Bounds on the spin states of a dimer of σ-bonded four-orbital ions with seven electrons

The cluster has eight orbitals and seven electrons, with model parameters in eV:
- ions A and B: orbitals σ, a, b and c at ε = 0, with a, b and c raised by 0.5; U = 1.5, J = 0.3
Each atom has Σ εᵢnᵢ + U Σ nᵢ↑nᵢ↓, plus Kanamori's (U − 5J/2)nᵢnⱼ − 2J Sᵢ·Sⱼ + J(c†ᵢ↑c†ᵢ↓cⱼ↓cⱼ↑ + h.c.) for each pair of its orbitals. The hopping −t Σσ (c†ᵢσ cⱼσ + h.c.) has t = 1 for A(σ)–B(σ).

E(S) is this finite model's lowest energy with total spin S, measured from 7.9 eV, the rounded minimum without hopping. Which spin is lowest, and how much of the Hilbert space does a proof need?

Bounds are rounded outwards (lower ones down, upper ones up, after a tiny safety margin that can shift even round values). Differences and percentages come from the printed numbers.

Write n(s) for an atom with n electrons and spin s. The atomic multiplets used below are
- A and B: 2(1) at 1.6; 2(0) at 2.2; 3(3/2) at 2.8 and 3.3; 3(1/2) at 3.7 and 4.2; 4(2) at 5.1; 4(1) at 6.017, 6.3 and 7.183; 4(0) at 6.617, 6.9 and 7.783; 5(3/2) at 9.3; 5(1/2) at 10.2

Sort the states of spin S into classes by the multiplet on each atom, merging classes that differ by a symmetry of the bond pattern. If a state's parts have lengths xₖ, then ⟨H⟩ ≥ Σ fₖxₖ² − 2Σ τₖₗxₖxₗ, where fₖ is class k's atomic energy and τₖₗ, for l < k, is the norm of the hopping between two classes. So this comparison matrix's lowest eigenvalue bounds E(S) from below. H also conserves the parity of the electron count in each of {A(σ), B(σ)}, A(a), A(b), A(c), B(a), B(b) and B(c), so each parity sector can have its own matrix, and E(S) is at least the least of their bounds. Numerically a lowest state lies in (even, odd, odd, even, odd, odd, odd) for S = 1/2 and (odd, odd, odd, odd, odd, odd, odd) for S = 7/2. There the matrix has 13 classes for S = 1/2 and one class for S = 7/2. Hopping within a class lowers f by the amount shown.

class | A B | f | τ to earlier rows, S = 1/2 | τ to earlier rows, S = 7/2 | x² at the bound, S = 1/2 | true weight
1 | 4(2) 3(3/2) | 0 | – | no such state | 0.579 | 0.675
2 | 4(2) 3(3/2) | 0.5 | no such state | 1.00 within | – | –
3 | 4(1) 3(3/2) | 1.2 | – | no such state | 0.034 | 0.009
4 | 4(1) 3(3/2) | 1.417 | 1.08 to 1, 0.278 to 3 | no such state | 0.192 | 0.196
5 | 4(1) 3(1/2) | 2.1 | 0.787 to 4 | no such state | 0.075 | 0.037
6 | 4(1) 3(1/2) | 2.317 | 1.11 to 3, 0.393 to 5 | no such state | 0.011 | <10⁻⁵
7 | 4(1) 3(3/2) | 2.583 | 0.298 to 1, 0.0771 to 3, 0.218 to 5 | no such state | 0.007 | 0.007
8 | 4(0) 3(1/2) | 2.7 | 0.681 to 6 | no such state | 0.004 | <10⁻⁵
9 | 4(0) 3(1/2) | 2.917 | 1.18 to 5, 0.681 to 8 | no such state | 0.009 | <10⁻⁵
10 | 5(3/2) 2(1) | 3 | 1.12 to 1, 0.289 to 3, 0.816 to 5 | no such state | 0.077 | 0.076
11 | 4(1) 3(1/2) | 3.483 | 0.308 to 3, 0.109 to 5, 0.189 to 8 | no such state | 0.0005 | <10⁻⁵
12 | 5(1/2) 2(1) | 3.9 | 1.15 to 3, 0.408 to 5, 0.707 to 8 | no such state | 0.006 | <10⁻⁵
13 | 4(0) 3(1/2) | 4.083 | 0.327 to 5, 0.189 to 8 | no such state | 0.0004 | <10⁻⁵
14 | 5(1/2) 2(0) | 4.5 | 1.22 to 5, 0.707 to 8 | no such state | 0.005 | <10⁻⁵

With their entries unrounded, the matrices' lowest eigenvalues are at least −1.062 and −0.501. Next, keep all states below a cut in f. Alone they give an upper bound. Keeping their coupling to the rest, whose own block is replaced by floors from its comparison matrix, gives a lower bound. For S = 1/2 the cuts keep 26, 854 and 2162 of 2352 states. The last row is a verified diagonalization, and the others took 57 s in all.

method | E(1/2) | E(3/2) | E(5/2) | E(7/2)
classes by charge alone | ≥ −1.246 | ≥ −1.206 | ≥ −1.088 | ≥ −0.501
classes by multiplet | ≥ −1.062 | ≥ −1.155 | ≥ −0.841 | ≥ −0.501
classes by multiplet and parity | ≥ −1.062 | ≥ −1.155 | ≥ −0.841 | ≥ −0.501
cut at 1 eV | [−1.062, 0.001] | [−1.155, 0.001] | [−0.841, −0.249] | [−0.501, −0.499]
cut at 3 eV | [−0.987, −0.672] | [−0.938, −0.625] | [−0.841, −0.530] | [−0.501, −0.499]
cut at 6 eV | [−0.987, −0.986] | [−0.938, −0.937] | [−0.841, −0.840] | [−0.501, −0.499]
all states | [−0.9864, −0.9863] | [−0.9377, −0.9376] | [−0.8410, −0.8409] | [−0.5001, −0.4999]

For S = 1/2 the multiplet bound in the sector shown misses the last row's upper end by 0.0757 eV, or 7.7% of |E(1/2)|, which measures the gain from hopping. Making the true state's couplings between classes all negative changes nothing, so the slack comes from its parts not attaining the norms and floors. The ground state is a doublet, and the quartet is 48.6 to 48.8 meV higher. Given its upper bound, the rows down to the cut at 3 eV already exclude the other spins shown. Comparing the bounds by multiplet and parity with each other would wrongly favour S = 3/2. Successive intervals from S = 1/2 are in the ratio 1 : 1.99 : 7.00, where a Heisenberg coupling gives 1 : 5/3 : 7/3 and pure double exchange gives equal ones.

With every hopping scaled, the bound by multiplet and parity and a numerical eigenvector give these brackets.

factor | E(1/2) | E(3/2) | E(5/2) | E(7/2) | width/|E(1/2)|
0.25 | [−0.07785, −0.07777] | [−0.06431, −0.06408] | [−0.03946, −0.03945] | [−0.00001, 0.00001] | 0.10%
0.5 | [−0.2969, −0.2936] | [−0.269, −0.257] | [−0.18299, −0.18298] | [−0.00001, 0.00001] | 1.1%
1.5 | [−2.135, −1.841] | [−2.393, −1.800] | [−1.72502, −1.72501] | [−1.00001, −0.99999] | 16%
2 | [−3.365, −2.760] | [−3.722, −2.727] | [−2.66922, −2.66921] | [−1.50001, −1.49999] | 22%